Two electrons on a ring, between two solvable couplings

Two spin-polarized electrons on a ring have H = ½(p₁² + p₂²) + V, with V = 10/r along the chord r, for unit radius. For a radius of 10 bohr the energy is E/100 hartree. E is the lowest level with total angular momentum 1.

Bounds are rounded outwards (lower ones down, upper ones up), and λ's fraction of the way between the solvable couplings is rounded down. Relative errors come from the printed numbers.

Write the state as f(r) times the free state with momenta 0 and 1. On f, H = 1/2 + K + V, and means ⟨…⟩ have the weight r²/(4 − r²)^(1/2) on [0, 2]. Here Krᵏ = ¼k(k + 2) rᵏ − k(k + 1) rᵏ⁻². With V = λ/r and ε = E − 1/2, f = Σcₖrᵏ needs k(k + 1)cₖ = λcₖ₋₁ + [¼(k − 2)k − ε]cₖ₋₂, with c₀ = 1.

To end at degree 3 the series needs ε = 15/4, and then c₁ = (1/2)λ, c₂ = −5/8 + (1/12)λ², c₃ = −(17/96)λ + (1/144)λ³ and c₄ = 7/128 − (31/1920)λ² + (1/2880)λ⁴. The largest zero of c₄, λ² = 93/4 + √(6129/16), λ ≈ 6.5438507, gives the nodeless ground state f ≈ 1 + 3.272r + 2.943r² + 0.7872r³.

To end at degree 4 the series needs ε = 6, and then c₁ = (1/2)λ, c₂ = −1 + (1/12)λ², c₃ = −(29/96)λ + (1/144)λ³, c₄ = 1/5 − (61/1920)λ² + (1/2880)λ⁴ and c₅ = (563/19200)λ − (91/57600)λ³ + (1/86400)λ⁵. The largest zero of c₅, λ² = 273/4 + √(33993/16), λ ≈ 10.693128, gives likewise f ≈ 1 + 5.347r + 8.529r² + 5.261r³ + 1.107r⁴.

ε(λ) is concave, being a minimum of linear functions, and λ = 10 lies at least 0.83295 of the way from 6.5438507 to 10.693128, so ε ≥ 15/4 + 0.83295 × 9/4 ≥ 5.6241. The two exact states, used as trial states, give the tangents 15/4 + 3.4561493 × 0.5478944 ≤ 5.64361 and 6 − 0.693128 × 0.5378067 ≤ 5.62724, whose slopes are their means of 1/r.

At λ = 10 itself, take ε = 5.57, the best from a scan, and stop at degree 4, working with exact coefficients and rounding only for display:
f ≈ 1 + 5r + 7.405r² + 4.1625r³ + 0.75946r⁴
(K + V − 5.57)f ≈ 0.01883r³ + 0.3266r⁴.
Both are positive, so Barta gives ε ≥ 5.57.
With 6.82 and degree 3:
f ≈ 1 + 5r + 7.1967r² + 3.4681r³
(K + V − 6.82)f ≈ −0.007378r² − 10.65r³.
Their signs differ everywhere, so the mean energy is lower and ε ≤ 6.82.

⟨Krᵏ⟩ = 0 and ⟨r⟩ = μ = (16/3)/π ≈ 1.697653 give ⟨r²⟩ = 3, ⟨r³⟩ = (16/5)μ, ⟨r⁴⟩ = 10, ⟨r⁵⟩ = (384/35)μ, ⟨r⁶⟩ = 35, ⟨r⁷⟩ = (4096/105)μ and ⟨r⁸⟩ = 126. So Barta's unrounded f has ⟨f²⟩ ≈ 4345.8, mean 5.57 + 0.05681706 and variance 5.406×10⁻⁵. The series ends at degree 5 with one change of sign at λ ≈ 8.458, where the second level is therefore at least 35/4, and it rises with λ, so Temple subtracts 5.406×10⁻⁵/(35/4 − 5.62681706).

Against the estimate ε ≈ 5.62680420 from 14 powers:
method | ε | relative error
chord | ≥ 5.6241 | 0.048%
series of degree 4 | ≥ 5.57 | 1.0%
Temple | ≥ 5.6267997 | 8.0×10⁻⁵%
better tangent | ≤ 5.62724 | 0.0077%
series of degree 3 | ≤ 6.82 | 21%
mean of Barta's f | ≤ 5.626818 | 0.00025%
Hence 6.1267997 ≤ E ≤ 6.126818.